Two qubits with ZZ coupling, and one mode with transverse coupling

With Pauli matrices X, Y, Z and an untruncated oscillator a, in units of a's quantum,
H = Z₁ + 2Z₂ + 0.25Z₁Z₂ + a†a + 0.5X₁(a + a†).
Bound the ground energy E from below, by sums of squares and by constraints on the ground state's moments.

Bounds are rounded outwards (lower ones down, upper ones up). Gaps and percentages come from the printed numbers, unless stated otherwise.

H is real and commutes with Z₂ and Z₁(−1)^(a†a). A Ritz state with up to 6 quanta gives E ≤ −2.85647558, which is S ≈ 0.106 below the uncoupled level at −2.750. Dropping the square A†A with A = 0.5X₁ + a leaves −0.25 + Z₁ + 2Z₂ + 0.25Z₁Z₂, so E ≥ −3.0000, a gap of 1.4 S.

Any other squares A†A may be dropped too, if what remains acts on the qubits alone. Letting A combine a, a† and qubit operators of the same symmetry gives −2.8625, closing 96% of that gap. Further terms in A, the best pair first, with the runners-up in brackets:
Z₁a and Z₁a†: −2.85681, 99.8% closed (in their place, the pair with Z₁Z₂a would reach about −2.85681 and that with Z₂a −2.86245).

Pruned and rounded, such a certificate is H = R + Σ Qᵢⱼvᵢ†vⱼ, with Q positive semidefinite and given by its lower triangle:
v = (X₁, iY₁, X₁Z₂, iY₁Z₂, a, a†),
Q = [0.576; −0.209, 0.384; 0.223, −0.006, 0.338; 0.04, 0.201, −0.132, 0.357; 0.419, −0.074, 0.058, 0.063, 0.941; 0.081, −0.074, −0.058, 0.063, 0, 0.059].
Expanding reproduces H's terms with oscillators, here up to adjoints:
X₁a: 0.419 + 0.081 = 0.5
a†a: 0.941 + 0.059 = 1
iY₁a: 0.074 − 0.074 = 0
X₁Z₂a: 0.058 − 0.058 = 0
iY₁Z₂a: −0.063 + 0.063 = 0
What remains is R = −1.714 + 0.318Z₁ + 1.152Z₂ + 0.318Z₁Z₂, whose lowest eigenvalue gives E ≥ −2.866. This short version closes 93% of the first gap.

Allowing every A that is linear in the oscillator is the same as minimizing ⟨H⟩ over moments of degree 2 with all ⟨A†A⟩ ≥ 0, and gives −2.85681. An eigenstate also has ⟨[H, O]⟩ = 0, which that optimum violates. Of the most violated cases, these four gain most, with shares from unrounded bounds:
[H, X₁Z₂a] = −0.5Z₂ + 0.5iY₁a − X₁Z₂a + 2iY₁Z₂a has the mean −0.0028. Imposed alone, it closes 1.2% of what is left.
[H, X₁a] = −0.5 − X₁a + 2iY₁a + 0.5iY₁Z₂a has the mean 0.0028. Imposed alone, it closes 1.2% of what is left.
[H, iY₁a] = −0.5Z₁ + 2X₁a − iY₁a + 0.5X₁Z₂a − Z₁a² − Z₁a†a has the mean 0.0028. Imposed alone, it closes under 1% of what is left.
[H, iY₁Z₂a] = −0.5Z₁Z₂ + 0.5X₁a + 2X₁Z₂a − iY₁Z₂a − Z₁Z₂a² − Z₁Z₂a†a has the mean −0.0028. Imposed alone, it closes under 1% of what is left.
A ground state has ⟨O†[H, O]⟩ ≥ 0 as well, since O cannot lower its energy. One case limits the fourth moment:
O = a²: ⟨X₁a†²a + 2a†²a²⟩ ≤ 0.

In the table O runs over the products whose commutator fits the degree, and ⟨Oᵢ†[H, Oⱼ]⟩ is a positive matrix.
constraints | moments | lower bound | gap/S | time
degree 2: squares | 15 | −2.85681 | 0.0032 | 10 ms
and [H, O] | 15 | −2.85669 | 0.0020 | 10 ms
and O†[H, O] | 15 | −2.85669 | 0.0020 | 20 ms
degree 4: squares alone | 35 | −2.85681 | 0.0032 | 20 ms
and O†[H, O] for O = a² | 35 | −2.85647634 | 7.2e-6 | 20 ms
and [H, O] | 35 | −2.85647610 | 4.9e-6 | 20 ms
and O†[H, O] | 35 | −2.85647560* | 1.9e-7 | 50 ms
*Proved, but the solver was too inaccurate to tell whether these constraints give more.
Squares of degree 4 alone gain nothing, as their quartic terms cannot cancel. The solver's residuals are bounded with the ground state's ‖aᵏψ‖ ≤ 0.5ᵏ, which follows from taking those powers for O. Maximizing ⟨H⟩ under the last row's constraints gives E ≤ −2.8564755 with no trial state.

With ⟨H⟩ held below the Ritz bound, the sixth row encloses these moments of the equal mixture of ground states:
moment | first row's optimum (uncertified) | proved
⟨Z₁⟩ | −0.913 | [−0.9134, −0.9132]
⟨Z₂⟩ | −1.000 | [−1.0000, −0.9999]
⟨Z₁Z₂⟩ | 0.913 | [0.9132, 0.9134]
⟨X₁a⟩ | −0.229 | [−0.2269, −0.2268]
⟨a²⟩ | 0.115 | [0.1134, 0.1135]
⟨a†a⟩ | 0.057 | [0.0553, 0.0554]